Whole electrons as constraints: sulfur dichloride (SCl₂) as the S–Cl1 bond stretches, (4e, 4o)

The model geometry is C2v, with these bond lengths in Å: each S–Cl 2.04. Angle: Cl1–S–Cl2 104°. From there S–Cl1 is set to r = 2.04, 3, 3.5 and 4.1 Å, the pieces moving rigidly. At each point H is the Coulomb Hamiltonian of 4 electrons in the 4 active orbitals of a ¹A′ CASSCF/cc-pVDZ solution, with 23 inner orbitals (17 a′, 6 a″) kept full. This finite model is defined by its integrals in double precision, and its lower bounds say nothing about the continuum.

The active orbitals are rotated to diagonalize their Löwdin population on one side of the bond, A (Cl1), assigned to A if that exceeds ½, and made natural within each side. At 4.1 Å, A has orbital 1 of these (Cs labels):
1 (a′): Cl1 3p
2 (a′): σ(S–Cl2); Cl2 3p 58%, S 3p 40%
3 (a′): S 3p
4 (a′): σ*(S–Cl2); S 3p 51%, Cl2 3p 36%

E(r) is H's lowest singlet eigenvalue, in millihartree (mEh) from −1316.541 hartree, and the stretching energy is E(4.1 Å) − E(2.04 Å). Do the density-matrix lower bounds share out fractions of an electron, and what does it buy to forbid that?

Energy bounds are rounded outwards (lower ones down, upper ones up). The gaps and percentages that follow come from the printed numbers, and are rounded up where marked ≤.

⟨H⟩ is linear in the one- and two-electron density matrices (the moments), so its minimum under conditions that every state obeys is a lower bound, here certified in interval arithmetic. The minimizing moments are called the optimum. With annihilators a, occupations n = a†a and their total N, ⟨B†B⟩ ≥ 0 for any linear combination B of monomials aa (D), a†a† (Q) or a†a (G). For aaa (T1) or a†aa (T2), the three-electron terms cancel in ⟨B†B + BB†⟩ ≥ 0. The moments are spin-invariant, and obey the sum rules ⟨X(N − 4)⟩ = ⟨XS_z⟩ = 0 for X = 1 or a†a.

A count K, meaning a sum of occupations with integer coefficients, has integer eigenvalues, so ⟨(K − j)(K − j − 1)⟩ ≥ 0 for every whole j. This cut is linear in the moments. It says that if ⟨K⟩ has the fractional part f, then K's variance is at least f(1 − f), where G only asks for 0.

Full CI gives a numerically exact trial state Ψ, and a stretching energy of 58.821 mEh. Each lower bound below is followed by its gap to the trial energy, as a share of that. N_A counts the active electrons on A, and is listed by its mean and variance (rounded and uncertified).
r | E ≤ | N_A in Ψ | E ≥ by DQG | its N_A | E ≥ by DQG+T1+T2 | its N_A
2.04 Å | −0.131 | 1.152, 0.363 | −0.889 (1.3%) | 1.152, 0.362 | −0.137 (0.010%) | 1.152, 0.364
3 Å | 46.060 | 1.048, 0.094 | 44.748 (2.2%) | 1.048, 0.095 | 46.044 (0.027%) | 1.048, 0.094
3.5 Å | 56.167 | 1.012, 0.024 | 55.163 (1.7%) | 1.013, 0.026 | 56.162 (0.0085%) | 1.012, 0.024
4.1 Å | 58.690 | 1.002, 0.003 | 58.099 (1.0%) | 1.002, 0.004 | 58.689 (≤ 0.0018%) | 1.002, 0.003
At 4.1 Å neither optimum clearly breaks the cut for N_A, but other counts can still be too sharp.

At 4.1 Å, Ψ has the leading weights |1210⟩ 0.976, |1012⟩ 0.019, |2200⟩ 0.0023, |1111⟩ 0.0018 (digits are occupations), and the mean occupations 1.00, 1.96, 1.00, 0.04. The DQG optimum has 1.00, 1.96, 1.00, 0.04. A search over coefficients 0 and ±1 now adds, one at a time, cuts that are violated by over 0.001 (n with no arrow counts both spins). Each line describes the optimum under the cuts above it, only the first few are shown, and a sum marked ≈ was taken before rounding. From DQG, each line's cut is the best of up to six tried.

From DQG, where E ≥ 58.099:
K = n₂↑ + n₃↑ + n₄↓ − n₂↓ − n₄↑ has the mean 0.4988 and the variance 0.2488, below 0.4988×0.5012 = 0.2500 (in Ψ, 0.4993 and 0.2525). Imposing ⟨K(K − 1)⟩ ≥ 0 gives E ≥ 58.103, with 0.7% of the gap closed.

The lower bounds after a few rounds of such cuts, with the share of each gap that the cut for N_A alone closes, and that all of them close (– if the search found none violated by over 0.001 at the start, or there was no gap):
r | DQG and cuts | N_A alone | all cuts | DQG+T1+T2 and cuts | N_A alone | all cuts
2.04 Å | −0.889 (1.3%) | – | – | −0.137 (0.010%) | – | –
3 Å | 44.748 (2.2%) | – | – | 46.044 (0.027%) | – | –
3.5 Å | 55.163 (1.7%) | – | – | 56.162 (0.0085%) | – | –
4.1 Å | 58.103 (1.0%) | – | 0.7% | 58.689 (≤ 0.0018%) | – | –

At 4.1 Å, DQG with cuts (0.2 s, the whole search included) is still looser than DQG+T1+T2 without (0.07 s). In this orbital space the stretching energy is at least 58.099 − (−0.131) = 58.23 mEh by DQG, and at least 58.689 − (−0.131) = 58.82 by DQG+T1+T2.